The order of the levels of an algebraic well

In the continuum in three dimensions, H = −∇² + V(r) (ħ = 1, mass ½), with V(r) = −50/(1 + r⁴). A level's label starts with its number of radial nodes plus one. In what order do the lowest levels come, and how short a proof does each step have?

Bounds are rounded outwards (lower ones down, upper ones up), and each staircase's heights away from the curve that it bounds, sometimes with an extra margin. Gaps between levels come from the printed numbers.

At a fixed energy ε, the reduced radial function obeys w″ = Qw, with Q = ℓ(ℓ + 1)/r² + (V − ε). By Sturm's theorem its zeros count the sector's levels below ε, and raising Q can only remove zeros. So a staircase above Q can prove that one level is below ε, and a staircase below Q that the next is above. The table lists consecutive levels from a validated integration, with the running number of states, not counting spin. It then gives the gap to the next level, between the middles of their intervals and relative to the lower one's binding energy, a separating ε, and the fewest steps found for the two staircases, with at most 60 each and round radii.

level | E between | states | gap | ε | steps
1s | −37.36 and −37.35 | 1 | 27% | −34 | 5 + 2
1p | −27.28 and −27.27 | 4 | 38% | −22 | 7 + 3
1d | −16.976 and −16.975 | 9 | 1.8% | – | none found
2s | −16.676 and −16.675 | 10 | 50% | −13 | 6 + 7
2p | −8.393 and −8.392 | 13 | 14% | – | none found
1f | −7.194 and −7.193 | 20 | 56% | −5 | 11 + 9
3s | −3.168 and −3.167 | 21 | 32% | −2.7 | 40 + 51
2d | −2.160 and −2.159 | 26 | 83% | −1.3 | 28 + 16
3p | −0.3638 and −0.3637 | 29 | – | – | –

Two of these pairs of staircases are written out below. On a step of height ±k², let a be k times its length. Then y = w′/w becomes k(y + k tanh a)/(k + y tanh a) for +k², and k(y − k tan a)/(k + y tan a) for −k². w starts at zero, and the last step adds a zero if it's entered with y < −k. A wall is an infinitely high step, which starts w at zero or ends the count. Each row gives the radius where a step ends, its height (proved in interval arithmetic), a, the new y and the zeros so far. The proof itself uses unrounded a and y.

For 1f < −5, Q = 12/r² + 5 − 50/(1 + r⁴), and a staircase above Q must give at least one zero:
r | height | a | y | zeros
0.295 | wall | – | ∞ | 0
0.43 | 93.3 | 1.304 | 11.20 | 0
0.52 | 21.6 | 0.4183 | 6.675 | 0
0.6 | 2.8 | 0.1339 | 4.506 | 0
0.69 | −5.9 | 0.2186 | 2.809 | 0
0.89 | −10.5 | 0.6481 | 0.2144 | 0
0.99 | −8.2 | 0.2864 | −0.6152 | 0
1.1 | −5.3 | 0.2532 | −1.301 | 0
1.25 | −1.8 | 0.2012 | −1.963 | 0
1.5 | 2.1 | 0.3623 | −2.756 | 0
∞ | 5.8 | – | k ≈ 2.408 | 1

For 3s > −5, Q = 5 − 50/(1 + r⁴), and a staircase below Q must give at most two zeros:
r | height | a | y | zeros
0.62 | −45.1 | 4.164 | 4.105 | 1
0.74 | −38.6 | 0.7455 | −1.013 | 1
1.05 | −33.5 | 1.794 | 13.82 | 2
1.2 | −17.6 | 0.6293 | 3.167 | 2
1.35 | −11.3 | 0.5042 | 0.8635 | 2
1.5 | −6.6 | 0.3854 | −0.1572 | 2
1.65 | −3.3 | 0.2725 | −0.6813 | 2
1.9 | −1 | 0.2500 | −1.134 | 2
∞ | 1.4 | – | k ≈ 1.183 | 2

For 2d < −1.3, Q = 6/r² + 1.3 − 50/(1 + r⁴), and a staircase above Q must give at least two zeros:
r | height | a | y | zeros
0.14 | wall | – | ∞ | 0
0.22 | 257.5 | 1.284 | 18.71 | 0
0.28 | 75.4 | 0.5210 | 11.26 | 0
0.33 | 28.2 | 0.2655 | 8.152 | 0
0.37 | 7 | 0.1058 | 6.364 | 0
0.41 | −3.9 | 0.07899 | 4.946 | 0
0.45 | −11.6 | 0.1362 | 3.735 | 0
0.49 | −17 | 0.1649 | 2.650 | 0
0.54 | −20.9 | 0.2286 | 1.398 | 0
0.59 | −24.2 | 0.2460 | 0.1517 | 0
0.75 | −26 | 0.8158 | −5.106 | 0
0.85 | −23.2 | 0.4817 | −17.10 | 0
1.1 | −14 | 0.9354 | 4.266 | 1
1.15 | −12.3 | 0.1754 | 2.999 | 1
1.2 | −10.7 | 0.1636 | 2.136 | 1
1.25 | −9.3 | 0.1525 | 1.505 | 1
1.3 | −8.1 | 0.1423 | 1.020 | 1
1.35 | −6.9 | 0.1313 | 0.6402 | 1
1.4 | −5.9 | 0.1214 | 0.3330 | 1
1.45 | −5 | 0.1118 | 0.08060 | 1
1.5 | −4.2 | 0.1025 | −0.1296 | 1
1.55 | −3.5 | 0.09354 | −0.3071 | 1
1.65 | −2.4 | 0.1549 | −0.5666 | 1
1.75 | −1.5 | 0.1225 | −0.7607 | 1
1.85 | −0.8 | 0.08944 | −0.9103 | 1
2.05 | 0.1 | 0.06325 | −1.088 | 1
2.4 | 0.9 | 0.3320 | −1.240 | 1
∞ | 1.5 | – | k ≈ 1.225 | 2

For 3p > −1.3, Q = 2/r² + 1.3 − 50/(1 + r⁴), and a staircase below Q must give at most two zeros:
r | height | a | y | zeros
0.135 | 61 | 1.054 | 9.968 | 0
0.21 | −3.3 | 0.1362 | 5.547 | 0
0.28 | −22.9 | 0.3350 | 2.765 | 0
0.36 | −32.5 | 0.4561 | −0.02541 | 0
0.76 | −38 | 2.466 | 4.901 | 1
0.87 | −32.8 | 0.6300 | 0.4467 | 1
0.97 | −27.9 | 0.5282 | −2.512 | 1
1.3 | −23.1 | 1.586 | 8.865 | 2
1.45 | −10.5 | 0.4861 | 2.925 | 2
1.55 | −7 | 0.2646 | 1.699 | 2
1.7 | −5.3 | 0.3453 | 0.6883 | 2
1.85 | −3.4 | 0.2766 | 0.1491 | 2
2 | −2.1 | 0.2174 | −0.1671 | 2
2.25 | −1.2 | 0.2739 | −0.4961 | 2
2.75 | −0.2 | 0.2236 | −0.7995 | 2
∞ | 0.7 | – | k ≈ 0.8367 | 2